Two qubits with antisymmetric exchange, and two modes with longitudinal and anisotropic coupling

With Pauli matrices X, Y, Z and untruncated oscillators a and b, in units of a's quantum,
H = 0.5(Z₁ + Z₂) + X₁Z₂ − Z₁X₂ + a†a + 2b†b + 0.4(Z₁ + Z₂)(a + a†) + [(0.4X₂ + 0.2iY₂)b† + h.c.].
Bound the ground energy E from below, by sums of squares and by constraints on the ground state's moments.

Bounds are rounded outwards (lower ones down, upper ones up). Gaps and percentages come from the printed numbers, unless stated otherwise.

H is real. A Ritz state with up to 8 quanta gives E ≤ −2.56047417, which is S ≈ 0.324 below the uncoupled level at −2.236. Dropping the squares A†A with A = 0.4(Z₁ + Z₂) + a and 2A†A with A = 0.2X₂ + 0.1iY₂ + b leaves −0.42 + 0.5Z₁ + 0.58Z₂ + X₁Z₂ − Z₁X₂ − 0.32Z₁Z₂, so E ≥ −2.7940, a gap of 0.72 S.

Any other squares A†A may be dropped too, if what remains acts on the qubits alone. Letting A combine a, a†, b, b† and qubit operators of the same symmetry gives −2.5718, closing 95% of that gap. Further terms in A, the best pair first, with the runners-up in brackets:
Z₁a and Z₁a†: −2.5649, 98% closed (in their place, the pair with X₂a would reach about −2.5677 and that with X₂b −2.5678).
Z₂b and Z₂b†: −2.5623, 99% closed (in their place, the pair with Z₁X₂b would reach about −2.5624 and that with iZ₁Y₂b −2.5624).

Pruned and rounded, such a certificate is H = R + Σ Qᵢⱼvᵢ†vⱼ, with Q positive semidefinite and given by its lower triangle:
v = (1, Z₁, X₂, iY₂, X₁Z₂, Z₁Z₂, a, b, b†, Z₁a, Z₁a†),
Q = [0.708; 0.25, 0.117; 0, 0, 0.274; 0.01, 0.046, −0.324, 0.588; 0.5, 0.195, 0.022, 0, 0.371; 0, −0.074, 0.232, −0.5, −0.025, 0.492; 0, 0, 0, 0, 0, 0, 0.002; 0.002, 0.009, 0.33, 0.079, 0, −0.102, 0, 1.973; −0.002, −0.009, 0.07, −0.121, 0, 0.102, 0, 0, 0.027; 0.284, −0.044, −0.072, −0.111, 0.093, 0.323, 0, −0.023, 0.02, 0.95; 0.116, 0.044, 0.072, −0.111, 0.093, 0.077, 0, −0.02, 0.023, 0, 0.048].
Expanding reproduces H's terms with oscillators, for example:
Z₁a: 0.284 + 0.116 = 0.4
Z₂a: 0.323 + 0.077 = 0.4
X₂b: 0.33 + 0.07 = 0.4
iY₂b: −0.079 − 0.121 = −0.2
a†a: 0.002 + 0.95 + 0.048 = 1
b†b: 1.973 + 0.027 = 2
a: −0.044 + 0.044 = 0
b: 0.002 − 0.002 = 0
Z₁b: 0.009 − 0.009 = 0
iY₁Z₂a: −0.093 + 0.093 = 0
What remains is R = −2.625, so E ≥ −2.625. This short version closes 72% of the first gap.

Allowing every A that is linear in the oscillators is the same as minimizing ⟨H⟩ over moments of degree 2 with all ⟨A†A⟩ ≥ 0, and gives −2.5604774. An eigenstate also has ⟨[H, O]⟩ = 0, which that optimum violates. For example, with shares from unrounded bounds:
[H, Z₁b²] = −0.8Z₁X₂b − 0.4iZ₁Y₂b − 4Z₁b² − 2iY₁Z₂b² has the mean −3.0e-4. Imposed alone, it closes under 1% of what is left.
A ground state has ⟨O†[H, O]⟩ ≥ 0 as well, since O cannot lower its energy. The cases that limit the fourth moments are
O = a²: ⟨0.8(Z₁a†²a + Z₂a†²a) + 2a†²a²⟩ ≤ 0.
O = ab: ⟨0.4(X₂a†b†a + Z₁a†b†b + Z₂a†b†b) + 0.2iY₂a†b†a + 3a†b†ab⟩ ≤ 0.
O = b²: ⟨0.8X₂b†²b + 0.4iY₂b†²b + 4b†²b²⟩ ≤ 0.

In the table O runs over the products whose commutator fits the degree, and ⟨Oᵢ†[H, Oⱼ]⟩ is a positive matrix.
constraints | moments | lower bound | gap/S | time
degree 2: squares | 125 | −2.5604774 | 1.0e-5 | 20 ms
and [H, O] | 125 | −2.5604760 | 5.6e-6 | 20 ms
and O†[H, O] | 125 | −2.5604760 | 5.6e-6 | 50 ms
degree 4: squares alone | 571 | −2.5604774 | 1.0e-5 | 0.3 s
and O†[H, O] for O = a², ab, b² | 571 | −2.56047468 | 1.6e-6 | 0.4 s
and [H, O] | 571 | −2.56047435 | 5.6e-7 | 0.7 s
and O†[H, O] | 571 | −2.56047423* | 1.9e-7 | 2 s
*Proved, but the solver was too inaccurate to tell whether these constraints give more.
Squares of degree 4 alone gain nothing, as their quartic terms cannot cancel. The solver's residuals are bounded with the ground state's ‖aᵏψ‖ ≤ 0.8ᵏ and ‖bᵏψ‖ ≤ 0.3ᵏ, which follow from taking those powers for O. Maximizing ⟨H⟩ under the last row's constraints gives E ≤ −2.5604741 with no trial state.

With ⟨H⟩ held below the Ritz bound, the sixth row encloses these moments of the equal mixture of ground states:
moment | first row's optimum (uncertified) | proved
⟨Z₁⟩ | −0.650 | [−0.6496, −0.6495]
⟨Z₂⟩ | −0.624 | [−0.6240, −0.6239]
⟨X₁Z₂⟩ | −0.725 | [−0.7253, −0.7252]
⟨Z₁X₂⟩ | 0.745 | [0.7449, 0.7450]
⟨Z₁a⟩ | −0.407 | [−0.4071, −0.4069]
⟨Z₂a⟩ | −0.393 | [−0.3928, −0.3927]
⟨X₂b⟩ | −0.125 | [−0.1247, −0.1246]
⟨iY₂b⟩ | 0.074 | [0.0739, 0.0740]
⟨a²⟩ | 0.320 | [0.3199, 0.3200]